Partition function of an Ising ferromagnet on the complete bipartite graph K(3,4)

Spins σ = ±1 on sites a to g have H = −ΣJσσ′ over 12 bonds.
J = 1: ad, ae, af, ag, bd, be, bf, bg, cd, ce, cf, cg
Bound ln Z at kT = 3.

Bounds are rounded outwards (lower ones down, upper ones up), and the gaps between them come from the printed numbers.

As a trial state, keep only the tree af, bd, cd, ce, cf, cg. Correlations multiply along it, with t = tanh(1/3) = 0.3215, so the other bonds' J⟨σσ⟩ are: ad via fc, t³; ae via fc, t³; ag via fc, t³; be via dc, t³; bf via dc, t³; bg via dc, t³. Gibbs–Bogoliubov adds (6t³)/T to 7 ln 2 + 6 ln cosh(1/3), so ln Z ≥ 5.245. Retuning the tree's correlations gives 5.345, with cf moving most, to 0.70.

If a random tree contains each bond with probability ρ, then H is the mean of tree models with couplings J/ρ, and convexity bounds ln Z from above. With the two trees
af, ag, bd, be, bf, cd
ad, ae, bg, ce, cf, cg
equally likely, ln Z ≤ 7 ln 2 + 6 ln cosh(2/3) ≤ 6.097. Over all 432 spanning trees, ρ is the effective resistance: 1/2 on every bond. That gives 6.097.

Any n sites can hold Σρ ≤ n − 1, and within that limit the best ρ evens out |J|/ρ. The densest part is the whole graph, with Σ|J| = 12 for six tree bonds. So ln Z ≤ 7 ln 2 + 6 ln cosh(2/3) ≤ 6.097, whatever the signs.

Splitting Z by the relative signs of some spins merges them into one, which feels the sum of their fields. Each line bounds one branch's ln Z with its own best ρ, after any constant ΣJσσ′/T among the merged spins.
a = b: field 2d + 2e + 2f + 2g; 6 ln 2 + 5 ln cosh(4/5) ≤ 5.6127
a = −b: field 0; 6 ln 2 + 4 ln cosh(1/3) ≤ 4.3772
a = b = c: field 3d + 3e + 3f + 3g; 5 ln 2 + 4 ln cosh(1) ≤ 5.201
a = b = −c: field d + e + f + g; 5 ln 2 + 4 ln cosh(1/3) ≤ 3.684
a = −b = c: field d + e + f + g; 5 ln 2 + 4 ln cosh(1/3) ≤ 3.684
a = −b = −c: field −d − e − f − g; 5 ln 2 + 4 ln cosh(1/3) ≤ 3.684
The table sums Z over the branches, giving each its own retuned tree for the lower bound. The spins are picked greedily for the upper bound, in an untimed search. Gaps are relative to ln Z − 7 ln 2, which by enumeration is 0.855.
spins merged | ln Z ≥ | ln Z ≤ | gap | time
ab | 5.656 | 5.868 | 25% | 0.02 s
abc | 5.706 | 5.707 | 0.12% | <0.01 s

Of 18 rings of 4 bonds, none is frustrated. Enumeration gives the levels −12 (×2), −6 (×8), −4 (×6), −2 (×24), … and ln Z = 5.707. Bethe's choice ρ = 1 gives 5.507, which the bounds already show to be too low. At other temperatures, without branching, ln Z is bounded as follows.
T | tree ≥ | exact | reweighted ≤
12 | 4.87 | 4.89 | 4.94
6 | 4.94 | 5.03 | 5.18
3/2 | 8.75 | 8.80 | 9.10
3/4 | 16.69 | 16.69 | 16.73